Two electrons in a triple well, in one dimension

Two electrons (ħ = m = 1) move in the continuum on the whole line, in the potential v(x) = −4 exp(−(x + 2.5)²) − 4 exp(−x²) − 4.5 exp(−(x − 2.5)²). They have the softened Coulomb repulsion w(r) = 2/√(r² + 0.0625). E is the lowest singlet, and E′ the lowest triplet.

Bounds, including those on v, orbital energies and Onsager's cost, are rounded outwards (lower ones down, upper ones up). Tabulated gaps come from the printed numbers.

Cutting the line at ±6 with Neumann conditions can only lower E, and v ≥ −0.001 outside. With one or two electrons out there, their repulsion dropped and the rest bounded as below, the energy is at least −3.260 − 0.001 = −3.261 or −2 × 0.001 = −0.002. So a lower bound for |x| < 6 holds on the whole line, up to −3.261.

Inside the cuts, orbitals 1 to 5 have energies of at least −3.260, −2.942, −2.755, −1.416, −0.961. Dropping w gives E ≥ −2 × 3.260 = −6.520.

Onsager: w is positive definite, so the two electrons with countercharges 0.4, 0.4 and 0.4 at −2.5, 0 and 2.5 have energy ≥ 0, self-terms included. In place of their repulsion, v gains 0.4w(|x + 2.5|) + 0.4w(|x|) + 0.4w(|x − 2.5|), at a cost of ½(2 + 0.4² + 0.4² + 0.4²)w(0) + 0.32w(2.5) + 0.16w(5) ≤ 10.239. The new levels inside the cuts give E ≥ −2 × 0.907 − 10.239 = −12.053, worse than dropping w.

A preliminary trial state gives E ≤ −5.68. Bazley's inequality w ≥ P[P(w + c)⁻¹P]⁻¹P − c holds for any projection P and shift c > 0. If P keeps the orbital products with energy under the cutoff −5.68 + c, all others stay at or above −5.68, and a finite matrix gives the bound. For the orbitals (1,1) alone, ⟨w⟩ ≈ 3.853 would become 1/0.19853 − 2 ≈ 3.037 at c = 2. The cutoff −3.68 keeps twelve singlets and gives −5.688. The final trial state's main configurations in the first eight orbitals have these uncertified weights.
orbitals | energy | in that matrix's lowest state | in the final trial state
(1,2) | −3.260 − 2.942 = −6.202 | 0.5876 | 0.5874
(1,3) | −3.260 − 2.755 = −6.015 | 0.3729 | 0.3731
(2,2) | −2 × 2.942 = −5.884 | 0.0218 | 0.0219
(1,1) | −2 × 3.260 = −6.520 | 0.0153 | 0.0152
(3,3) | −2 × 2.755 = −5.510 | 0.0014 | 0.0014
(2,4) | −2.942 − 1.416 = −4.358 | 0.0003 | 0.0003
(1,5) | −3.260 − 0.961 = −4.221 | 0.0003 | 0.0003
all others | – | 0.0004 | 0.0004

Rayleigh–Ritz with walls at ±6 gives upper bounds, and gaps are relative to w's effect, 0.832.
c | cutoff | Neumann states | lower | upper | gap | time
2 | −3.68 | 12 | −5.68789 | −5.68754 | 0.042% | 20 ms
5 | −0.68 | 42 | −5.687850 | −5.687836 | 0.0017% | 30 ms
10 | 4.32 | 105 | −5.6878482 | −5.6878386 | 0.0012% | 40 ms
At the fixed cutoff −0.68, c = 0.25 gives −5.687863, c = 2.5 gives −5.687852, c = 5 gives −5.687850 and c = 5.5 gives only the omitted states' −0.68 − 5.5 = −6.18. Altogether −5.6878482 ≤ E ≤ −5.6878386. Even without w, the enclosures of the orbital energies would leave a gap of 4.0×10⁻⁶.

The same method encloses the other state.
state | bound without w (inside the cuts) | main orbitals and weight | lower | upper | minus E
lowest triplet | −6.202 | (1,2), 63% | −5.687725 | −5.687713 | [0.0001136, 0.0001352]

Other repulsions give:
w | E | E′ − E (≥ 0 by Lieb–Mattis)
0.2/√(r² + 0.0625) | [−6.20627, −6.20622] | [0.07254, 0.07260]
0.5/√(r² + 0.0625) | [−6.05481, −6.05479] | [0.01040, 0.01044]
1/√(r² + 0.0625) | [−5.91708, −5.91706] | [0.00159, 0.00162]
3/√(r² + 0.0625) | [−5.47293, −5.47291] | [0, 0.00003]